The magnetization curve of the spin-1 Heisenberg J₁–J₂ chain

Each site n ∈ ℤ has a spin Sₙ of length 1 (ħ = 1), and

H = H₀ − h Sᶻ_total, with H₀ = Σₙ [Sₙ·Sₙ₊₁ + Sₙ·Sₙ₊₂].

Bound M, the ground state's Sᶻ per site, for h ≥ 0.

Bounds on energies, M and h are rounded outwards (lower ones down, upper ones up). Widths come from the printed bounds.

Let e(h) be the ground-state energy per site. At h = 3.5, the translates of

K = 0.2 S₁·S₂ + 0.3 S₂·S₃ + 0.3 S₃·S₄ + 0.2 S₄·S₅ + 0.4 S₁·S₃ + 0.2 S₂·S₄ + 0.4 S₃·S₅ − 0.6 Sᶻ₁ − 0.5 Sᶻ₂ − 1.3 Sᶻ₃ − 0.5 Sᶻ₄ − 0.6 Sᶻ₅

add up to H. The lowest sectors of K begin at −2.336 for total Sᶻ = 1 (45 states), −2.462 for 2 (30), −2.414 for 3 (15) and −2.179 for 4 (5). So e(3.5) ≥ −2.462.

Below, L ≤ e comes in the same way from clusters of up to seven spins, with optimized weights. These are separate certificates, which are not printed, and L(3.5) = −2.361 improves on the bound from K. A matrix-product state with ⟨H₀⟩ ≤ ε and magnetization m (both rounded safely) gives e ≤ U = ε − hm, rounded up. Reversing all spins shows that M ≥ 0 for h > 0. A ground state at h is a trial state at h′, so (h′ − h)M ≤ U(h) − L(h′), and the best h′ on each side gives the last column. A cluster certificate proves M = 1 for h > 6.251.

h | ε | m | U | L | proved M
0 | −1.5198 | 0 | −1.5198 | −1.641 | within ±0.15
0.5 | −1.5198 | 0 | −1.5198 | −1.642 | 0 to 0.22
1 | −1.4511 | 0.0944 | −1.5455 | −1.675 | 0 to 0.29
1.5 | −1.3707 | 0.1587 | −1.6087 | −1.744 | 0 to 0.36
2 | −1.0435 | 0.3333 | −1.7101 | −1.84 | 0.04 to 0.44
2.5 | −1.0435 | 0.3333 | −1.8767 | −1.979 | 0.13 to 0.49
3 | −1.0435 | 0.3333 | −2.0434 | −2.147 | 0.20 to 0.58
3.5 | −0.5359 | 0.5 | −2.2859 | −2.361 | 0.30 to 0.63
4 | −0.2446 | 0.573 | −2.5366 | −2.616 | 0.38 to 0.72
4.5 | 0.1474 | 0.6666 | −2.8523 | −2.907 | 0.49 to 0.76
5 | 0.5531 | 0.75 | −3.1969 | −3.249 | 0.58 to 0.83
5.5 | 0.9998 | 0.8333 | −3.5833 | −3.611 | 0.67 to 0.91
6 | 1.464 | 0.913 | −4.014 | −4.036 | 0.80 to 0.98
6.5 | 2 | 1 | −4.5 | −4.5 | 1

The trial states stay at m ≈ 0 from h = 0 to 0.5, but with U − L up to 0.1222 there, M is held only loosely. The trial state at h = 0 has, averaged over n, ⟨Sₙ·Sₙ₊₁⟩ = −0.298 and ⟨Sₙ·Sₙ₊₂⟩ = −1.222.

The trial states stay at m ≈ 1/3 (1/3 of saturation) from h = 2 to 3, but with U − L up to 0.1299 there, M is held only loosely. The trial state at h = 2 has, averaged over n, ⟨Sₙ·Sₙ₊₁⟩ = −0.192 and ⟨Sₙ·Sₙ₊₂⟩ = −0.852.

At h = 2.5, the rows 1 and 3.5 give (−1.675 + 1.8767)/1.5 ≤ M ≤ (−1.8767 + 2.361)/1. That interval depends on the cluster as follows. The row S₁…S₅ beats the −2.462 of K on the same cluster, because K has simple weights in place of the optimal ones.

cluster | L(1) | L(3.5) | M(2.5) | width, as a part of saturation | time
S₁S₂S₃ | −2.118 | −2.667 | 0 to 0.80 | 80% | 0.07 s
S₁…S₄ | −2.01 | −2.576 | 0 to 0.70 | 70% | 0.09 s
S₁…S₅ | −1.73 | −2.431 | 0.09 to 0.56 | 47% | 0.4 s
S₁…S₆ | −1.7 | −2.39 | 0.11 to 0.52 | 41% | 0.7 s
up to 7 spins | −1.675 | −2.361 | 0.13 to 0.49 | 36% | 2 s

The rounded table can't prove an exactly flat plateau, but it limits how wide one can be. A state of magnetization M has ⟨H₀⟩ ≥ L + hM for every row of the first table. To be a ground state it must lie at or below every trial energy, which is possible only between the fields listed here for chosen values of M.

M | ⟨H₀⟩ ≥ | lowest h | highest h
0 | −1.641 | 0 | (−1.3707 + 1.641)/0.1587 ≤ 1.71
1/3 | −1.14567 | (−1.14567 + 1.3707)/(1/3 − 0.1587) ≥ 1.28 | (−0.5359 + 1.14567)/(0.5 − 1/3) ≤ 3.66
1/2 | −0.611 | (−0.611 + 1.0435)/(0.5 − 0.3333) ≥ 2.59 | (0.1474 + 0.611)/(0.6666 − 0.5) ≤ 4.56